The transverse-field Ising model on a truncated tetrahedron with capped hexagons, at Γ = 4

With Pauli matrices on 16 sites, H = C − Γ Σ Xᵢ and C = Σ J ZᵢZⱼ over 42 bonds:
J = 1 on the path 1–2–…–16, 1–3, 1–5, 1–6, 1–13, 2–10, 2–12, 2–13, 3–5, 3–10, 4–8, 4–9, 4–10, 5–7, 5–8, 6–13, 6–14, 7–14, 7–15, 8–15, 9–11, 9–15, 10–12, 11–15, 11–16, 12–16, 13–16, 14–16
Bound the lowest energy E₀.

Bounds are rounded outwards (lower ones down, upper ones up), and the values g(b) are rounded down before they are summed. Errors come from the printed bounds.

C is least, −14, in 150 configurations, such as {1,2,4,6,8,11,12,14} down, which frustrates 1–2, 1–6, 2–12, 3–5, 3–10, 4–8, 5–7, 6–14, 7–15, 9–10, 9–15, 11–12, 13–16, 15–16. So −14 − 16×4 = −78 ≤ E₀ ≤ −64, the energy with every X = 1. Give each site half of its bonds' energy, of size at most ½Σ|J|. Xᵢ anticommutes with that, so E₀ ≥ −12×√(4² + 2.5²) − 4×√(4² + 3²) ≥ −76.604. That ignores frustration. Sharing out only 0.55C, and bounding the rest by C's minimum, E₀ ≥ −0.45×14 − 12×√(4² + 1.375²) − 4×√(4² + 1.65²) ≥ −74.365.

No off-diagonal element is positive, so E₀ ≥ min Hψ/ψ over configurations, for any ψ > 0 (Barta). Take ψ = r^(C/2) with r = 0.903. If flipping site i raises C by 2bᵢ, then Hψ/ψ = Σ g(bᵢ) with g(b) = −b/2 − 4×0.903ᵇ, which is at least −5.169 at b = 6, −4.902 at 5, −4.66 at 4, −4.446 at 3, −4.262 at 2, −4.112 at 1, −4 at 0, −3.93 at −1, −3.906 at −2, −3.933 at −3, −4.017 at −4, −4.163 at −5, −4.378 at −6. The worst configuration at 8 of the 24 values of C:
C | configurations | down spins of the worst | Hψ/ψ
−14 | 150 | {1,2,4,6,8,11,12,14} | g(4) + 4g(3) + 2g(2) + 8g(1) + g(0) ≥ −67.864
−12 | 1000 | {1,2,3,4,6,8,11,12,14} | 3g(4) + 3g(3) + 6g(1) + g(0) + 3g(−1) ≥ −67.78
−10 | 2880 | {1,2,4,7,11,14} | 2g(5) + 4g(3) + 2g(1) + 4g(0) + 4g(−1) ≥ −67.532
−6 | 6224 | {5,10,13,15} | 4g(6) + 12g(−1) ≥ −67.836
2 | 6684 | {2,4,6,11} | 4g(5) + g(0) + 4g(−1) + 2g(−2) + 4g(−3) + g(−4) ≥ −66.889
10 | 1962 | {2,5,9} | g(6) + 2g(5) + 4g(−1) + g(−2) + 4g(−3) + 2g(−4) + 2g(−5) ≥ −66.691
18 | 302 | {5,10} | 2g(6) + 2g(−1) + 8g(−3) + 2g(−5) + 2g(−6) ≥ −66.744
42 | 2 | {} | 12g(−5) + 4g(−6) ≥ −67.468
The other 16 values of C give at least −67.546, so Barta's bound is E₀ ≥ −67.864.

The eigenvector certifies −66.15076 ≤ E₀ ≤ −66.15075. It has mean X ≈ 0.97, and weight ≈ 0.0097 on the 150 minima of C. Optimized Barta and Rayleigh bounds, with sizes counted after symmetry, and errors from that upper end relative to the 2.15075 that it gains below −64:
  log ψ ∝ C (1 parameter, 0.1 s): −67.832 (78%) and −66.133 (0.83%)
  a weight per bond (3 parameters, 0.1 s): −67.803 (77%) and −66.133 (0.83%)
  + ZᵢZⱼ at distance 2 (7 parameters, 0.2 s): −66.477 (15%) and −66.15017 (0.027%)
  + all ZᵢZⱼ (9 parameters, 0.2 s): −66.352 (9.4%) and −66.15057 (<0.01%)
  + any function of each bᵢ (16 parameters, 0.6 s): −66.196 (2.1%) and −66.15074 (<0.01%)
Minimizing ⟨H⟩ subject only to ⟨O†O⟩ ≥ 0 needs no enumeration. It gives −66.198 (2.2%; 29 moments) with O spanned by 1 and single Paulis, −66.198 (2.2%; 91 moments, 0.1 s) with bond ZZ too and −66.1521 (0.063%; 796 moments, 6 s) with all bond strings.

The two simple lower bounds at other fields, each retuned, with wC shared out among the sites and the rest bounded by C's minimum:
Γ | w | anticommutation ≥ | r | Barta ≥ | E₀ ≤
0.25 | 0.05 | −17.83 | 0.605 | −15.90 | −14.74
1 | 0.15 | −29.11 | 0.764 | −24.41 | −21.87
3 | 0.4 | −59.28 | 0.879 | −52.68 | −50.72
10 | 1 | −165.46 | 0.955 | −162.00 | −160.95